The monomer–dimer gas on the stacked trellis lattice with two types of bond

The infinite stacked trellis lattice has sites A and B in each cell (r₁,r₂,r₃). With a bare letter meaning cell 0, the bonds of type 1 are the translates of A–A(0,0,1), A–B, A–B(−1,0,0), A–B(0,−1,0) and B–B(0,0,1); those of type 2 are the translates of A–A(1,0,0) and B–B(1,0,0). Dimers cover bonds, no two sharing a site, with activity 2z on type 1 and z on type 2, where z = 1/4. Bound the pressure p = lim (ln Z)/N per site.

Bounds are rounded outwards (lower ones down, upper ones up). Gaps and percentages come from the printed numbers.

By Heilmann–Lieb the matching polynomial's roots are real, with squares x ≤ 4×11 = 44, as a path continues along bonds of total weight at most 11. So p is the mean of g(x) = ½ ln(1 + (1/4)x), whose derivatives alternate in sign. By Godsil, ⟨xᵏ⟩ counts closed walks of length 2k on the tree of self-avoiding paths, each outward step weighted by its activity over z.

From any site, the paths of 1, 2, … steps weigh 12, 122, 1218, 11914, 115818, and the closed walks of 2, 4, … steps 12, 12² + 5×2×10 + 2×11 = 266, 12³ + 2×12×122 + 5×2×10² + 2×11² + 1218 = 7116, then 208934 and 6485932.
With two rings of 3 bonds per cell, of total weight 8, the mean first departs from that on the tree of all non-reversing paths at k = 3: 7140 − 6×8/2 = 7116.

For k = 0, 1, …, the moments mₖ = ⟨xᵏ⟩ begin 1, 12, 266, 7116, 208934, 6485932, 208949924, 6912025384. The means of (44 − x)xᵏ begin 32, 262, 4588, 104170, 2707164, 76431084.

A Gauss, Radau or Lobatto rule replaces the spectrum by a few weighted nodes with the same moments up to order K, fixing none, one or both ends of x's range as nodes. The others are the roots of a polynomial that is orthogonal under the weight which vanishes at those ends. The rule integrates a Hermite interpolant of g, whose remainder has one sign, so rules with a node at 0 give lower bounds and the others upper bounds.
K = 1: Lobatto gives (8/11) g(0) + (3/11) g(44), so p ≥ 0.338.
   Gauss gives g(12), so p ≤ 0.694.
K = 2: Radau gives (61/133) g(0) + (72/133) g(133/6), so p ≥ 0.508.
   Radau gives (512/573) g(131/16) + (61/573) g(44) ≈ 0.4978 + 0.1323, so p ≤ 0.631.
K = 3: Lobatto gives 0.38724 g(0) + 0.56483 g(2294/131) + 0.047930 g(44) ≈ 0 + 0.4751 + 0.0596, so p ≥ 0.534.
   Gauss, from the roots of 61x² − 1962x + 7318, gives 0.6733 g(4.306) + 0.3267 g(27.86) ≈ 0.246 + 0.339, so p ≤ 0.585.
K = 4: Radau, from the roots of 3659x² − 153588x + 1234747, gives 0.2956 g(0) + 0.4893 g(10.84) + 0.2151 g(31.14) ≈ 0 + 0.3207 + 0.2337, so p ≥ 0.554.
   Radau, from the roots of 19543x² − 532846x + 1560699, gives 0.6016 g(3.338) + 0.3755 g(23.93) + 0.02288 g(44) ≈ 0.1825 + 0.3649 + 0.0284, so p ≤ 0.576.
K = 5: Lobatto, from the roots of x² − 37.058x + 251.34, gives 0.2642 g(0) + 0.4624 g(8.938) + 0.2622 g(28.12) + 0.01121 g(44) ≈ 0 + 0.2714 + 0.2731 + 0.0139, so p ≥ 0.5584.
   Gauss, from the roots of 364985x³ − 18894116x² + 238110937x − 428729648, gives 0.4876 g(2.153) + 0.36154 g(16.45) + 0.15085 g(33.16) ≈ 0.1050 + 0.2950 + 0.1681, so p ≤ 0.5681.

Gaps are relative to the last row's midpoint, p ≈ 0.564, and K = 9 is skipped.
K | p ≥ | p ≤ | gap/p
6 | 0.5619 | 0.5664 | 0.80%
7 | 0.5627 | 0.5649 | 0.39%
8 | 0.56348 | 0.56447 | 0.18%
10 | 0.56381 | 0.56405 | 0.043%
These rules and 10 exact moments took 2 s. The Mayer series begins 3/2 − 133/32 + 593/32 − 104467/1024 ≈ −86.14, with growing terms. At K = 8, knowing only x ≤ 88 gives p ≤ 0.56466, and having no ceiling p ≤ 0.56483, which multiply the gap by 1.2 and 1.4.

The covered share of the sites is ρ = ⟨zx/(1 + zx)⟩. Its derivatives in x alternate too, and the rules without the top node are Padé approximants. These are the first few.
ρ ≤ 12z/(1 + 12z) = 0.7500
ρ ≥ 72z/(6 + 133z) ≥ 0.4585
ρ ≤ (732z + 7318z²)/(61 + 1962z + 7318z²) ≤ 0.6348
ρ ≥ (43908z + 869762z²)/(3659 + 153588z + 1234747z²) ≥ 0.5480
K = 10 gives 0.5791 ≤ ρ ≤ 0.5808. The Bethe approximation, which ignores rings, gives p ≈ 0.56424, and that lies 0.034% of p above the upper bound.